The dipole moment μ_z of the benzenium ion from energy bounds alone

The benzenium ion, C₆H₇⁺, has the SMILES C1=C[CH+]C=CC1, whose order numbers its heavy atoms. Its heavy atoms are held planar, with these (x, y, z) in Å and their images under x → −x and y → −y: C1 (0, −1.26, −0.54), C2 (0, −1.24, 0.84), C3 (0, 0, 1.51), C6 (0, 0, −1.31), H on C6 (0.85, 0, −2.02). The other hydrogens lie on the outer bisectors, with C–H = 1.09 Å. π means odd in x. Ĥ is the Coulomb Hamiltonian of 6 π electrons (36 more are frozen) in 7 orbitals: π₁² π₂² π₃² of Hartree–Fock (RHF) in cc-pVDZ, and the 4 virtual π combinations closest to the STO-3G space. Its rounded integrals define a finite-basis problem, not the continuum one. Energies are in mEh, with totals counted from E(RHF) = −231.029 Eh. The Fock levels are π₁ −796 (47% on C6), π₂ −636 (29% on C3), π₃ −552 (27% each on C2 and C4), π₄ −116 (37% on C3), π₅ 47 (27% each on C1 and C5), π₆ 184 (31% on C3) and π₇ 432. Percentages are uncertified weights of orbitals on atoms and, below, of vectors in excitations i → a of the RHF determinant (only the largest are listed).

ψ is the lowest of 260 ¹A₁ states (in C₂v), and A is the dipole moment μ_z, Σqz over all charges q, about the centre of nuclear charge (in D). Operators are projected on these states. Enclose ⟨A⟩ in ψ from the concavity of the lowest energy of Ĥ + λA, using a sharp floor under the second level and these trial states, found anew at each λ in fixed orbitals: configuration interaction truncated by excitation rank. Bounds are rounded outwards. Widths are taken from the printed bounds; other table entries, intermediate steps and diagnostics use unrounded values.

As exceptions, the worked example's bounds on ⟨A⟩, its δ, each λ* and ratios quoted in the text come from the printed numbers. The Ritz bound U is rounded up, and Temple's L down.

Shell by shell, RHF gives −8.682 (frozen electrons) + 2×6.540 (π₁) − 2×2.099 (π₂) − 2×0.503 (π₃) ≈ −0.81. A's spectrum lies between A₋ = −36.5 and A₊ = 31.1. With ψ as a trial state, the lowest ¹A₁ level of Ĥ + λ(A + 0.8) obeys E₀(λ) ≤ E₀(0) + λ(⟨A⟩ + 0.8). So ⟨A⟩ is enclosed by a Ritz bound U ≥ E₀(0) and Temple's L = E − σ²/(β − E) ≤ E₀(±λ), where E and σ are a trial state's mean energy and spread. β is the second level (at λ = 0, 57% π₂ → π₄) rounded down, and is proved by an untimed Cholesky factorization after lifting the lowest state. λ is in mEh per D.

CISDT (134 functions) has U = −55.2. At λ = 10, L = −62.84 − 53.418²/(216 + 62.84) ≈ −73.1, so ⟨A⟩ ≥ −0.8 + (−73.1 + 55.2)/10 ≈ −2.6. At λ = −10, L = −69.88 − 59.638²/(176 + 69.88) ≈ −84.4, so ⟨A⟩ ≤ −0.8 + (−55.2 + 84.4)/10 ≈ 2.2.
λ | E | σ | β | L | ⟨A⟩
−50 | −334.2 | 51.8 | −48 | −343.6 | ≤ 5.0
−20 | −106.5 | 59.5 | 135 | −121.2 | ≤ 2.5
−10 | −69.9 | 59.6 | 176 | −84.4 | ≤ 2.2
−5 | −59.8 | 58.6 | 192 | −73.4 | ≤ 2.9
−2 | −56.4 | 57.7 | 200 | −69.4 | ≤ 6.3
0 | −55.2 | 57.0 | 204 | −67.8 | –
2 | −55.0 | 56.3 | 208 | −67.1 | ≥ −6.8
5 | −56.3 | 55.2 | 213 | −67.6 | ≥ −3.3
10 | −62.8 | 53.4 | 216 | −73.1 | ≥ −2.6
20 | −92.0 | 50.8 | 193 | −101.1 | ≥ −3.1
50 | −301.3 | 49.3 | −81 | −312.4 | ≥ −6.0

Summed over excited states, the uncertified curvature −E₀″(0) is χ = 2×2.38²/262 (57% π₂ → π₄) + 2×4.76²/334 (26% π₃² → π₄²) + 2×1.09²/415 (66% π₁ → π₄) + 2×2.08²/523 (32% π₃ → π₅) + … ≈ 0.224. If the uncertainty δ = U − L(0) = 12.6 and χ stayed constant, ±λ would give a width of 2δ/λ + χλ, which is least, 4.8, at λ* = √(25.2/0.224) ≈ 11. Of the actual 4.8, rounding aside, about 48% comes from curvature, 45% from the errors of L and the rest from the error of U.

For each trial space, trying round λ in a range set by λ*, the excitation gap and A's spread, and with the width in units of 0.378, the distance from RHF's −0.805 to the uncertified true −0.427:
trial | dimension | ms each | δ | λ* | best λ tried | lower | upper | width
RHF | 1 | <0.1 | 260 | 48 | ±20 | −21 | 27 | 130
CISD | 51 | 0.2 | 16 | 12 | ±10 | −3.4 | 2.9 | 17
CISDT | 134 | 0.5 | 13 | 11 | ±10 | −2.6 | 2.2 | 13
CISDTQ | 222 | 1 | 0.23 | 1.4 | 2, −1 | −0.77 | −0.08 | 1.8
CISDTQ5 | 253 | 2 | 0.12 | 1.0 | ±1 | −0.66 | −0.18 | 1.3

From CISDT to CISDTQ5, δ shrinks 110-fold and the width 10-fold. The RHF value, −0.805, is first excluded by CISDTQ, and CISDTQ5 proves that correlation in this space raises ⟨A⟩ by 0.14 to 0.63 D. ⟨A⟩ is negative, as CISDTQ is the first to prove. Of the uncertified shift, 0.378, changes of occupation (chiefly π₂ −0.046, π₃ −0.072, π₄ +0.050, π₅ +0.052 and π₆ +0.023) supply 0.034. The other 0.344 is off-diagonal, A_pq times the density matrix, with its largest terms from π₃–π₅ (2×3.27×0.0441 ≈ 0.29), π₁–π₂ (2×3.55×0.00927 ≈ 0.066) and π₂–π₄ (2×3.75×(−0.00855) ≈ −0.064).